Ground-state energy of a 1:1 mixture of parallel dipoles with Z = 1 and 3 in 2 dimensions

Classical parallel dipoles of the species P and Q, with moments Z = 1 and 3, fill a plane in the proportions 1:1. The pair energy is Z_i Z_j/r³. The dipoles are normal to the plane, and there is one per unit area on average. Bound E₀, the infimum of the energy per formula unit PQ over all periodic arrangements, with any cell.

Bounds are rounded outwards (lower ones down, upper ones up). Gaps and other differences come from the printed bounds.

Write 1/r³ = (2/√π) ∫ √τ exp(−τr²) dτ. Each Gaussian is nonnegative and so is its transform, so it contributes at least the larger of 0 and ½[8π/τ − 10], from the mean density and ΣZ² = 10. They cross at τ = (4/5)π. Integrating gives Onsager's smearing bound, E₀ ≥ (4π/3) × 10 × (4/5)^(3/2) ≥ 29.97.

A crystal with the energy ε per particle at density 1 has ερ^(3/2) at density ρ. Coexisting crystals at equal pressure then have the mean energy ⟨ε^(2/5)⟩^(5/2), so the table gives ε^(2/5). It has the pure crystals and the best compounds tried (overall or for this composition), whose free parameters are tuned within a range.
formula | structure type | if unmixed | change | value, at most
P | triangular | – | – | 1.816362
Q | triangular | – | – | 4.374208
PQ | checkerboard | 3.095285 | −0.0082 | 3.087073
PQ | alternating rows (b/a = 1.3) | 3.095285 | −0.0067 | 3.088551
PQ | honeycomb | 3.095285 | 0.065 | 3.160291
PQ₂ | double rows (b/a = 4.1) | 3.521593 | −0.0059 | 3.515678
P₂Q | double rows (b/a = 2.43) | 2.668977 | −0.012 | 2.657267
P₂Q | centred honeycomb | 2.668977 | −0.011 | 2.657773
P₄Q | squares in squares | 2.327931 | −0.011 | 2.317304
The lowest combination with the right composition is (1/3) P₂Q + (1/3) PQ₂, with E ≤ 33.473. Here P₂Q is c2mm with a = 1.458 and b/a = 2.429, P at (0, 0.306), Q at (0, 0). Here PQ₂ is c2mm with a = 1.291 and b/a = 4.101, Q at (0, 0.352), P at (0, 0).

More generally, replace each pair energy by a smooth h_ij(r) that is no larger. If the matrix of Fourier transforms ĥ_ij(k) is positive semidefinite, the sum of h over all pairs and self-pairs is a sum of squares over k, so keeping k = 0 alone gives E₀ ≥ [Σ n_i n_j ĥ_ij(0)/2 − Σ n_i h_ii(0)]/2, where n = 1, 1. A semidefinite program takes h_ij as a Gaussian-smoothed pair energy plus a polynomial in r² times a Gaussian, and interval arithmetic verifies it. Its dual is the relaxed optimum, a set of neighbour shells (uncertified, and counted only above 0.02 neighbours) that no crystal need have. The table has the nearest shell of each kind of pair. Gaps are relative to the size of the upper bound.
method | P around P | Q around P | Q around Q | lower bound | gap | seconds (per Gaussian width)
Gaussians | – | – | – | 29.97 | 10% | –
degree 3 | 0.88 at 0.90 | 4.64 at 1.07 | 2.98 at 1.29 | 33.101 | 1.1% | 0.4
degree 7 | 0.76 at 0.88 | 4.33 at 1.05 | 2.69 at 1.27 | 33.235 | 0.71% | 0.5
degree 15 | 0.7 at 0.88 | 4.35 at 1.05 | 2.61 at 1.27 | 33.244 | 0.68% | 0.98
degree 25 | 0.7 at 0.88 | 4.35 at 1.05 | 2.61 at 1.27 | 33.244 | 0.68% | 2.2
So 33.244 ≤ E₀ ≤ 33.473. For comparison, P₂Q has 2 P around P at 0.83, 2 Q around P at 1.00 and 2 Q around Q at 1.46; PQ₂ has 2 P around P at 1.29, 4 Q around P at 1.02 and 2 Q around Q at 1.26.

Do the species mix? For one species with Z = 1 at density 1, the same method proves an energy ε of at least 4.4463725 per particle. By scaling, a fully separated state, whatever its crystals, has E ≥ 2[Σ n (Z²ε)^(2/5)/2]^(5/2) ≥ 33.711, and the pure crystals above give E ≤ 33.712. The combination above is lower, so mixing saves between 0.238 and 0.468 per formula unit.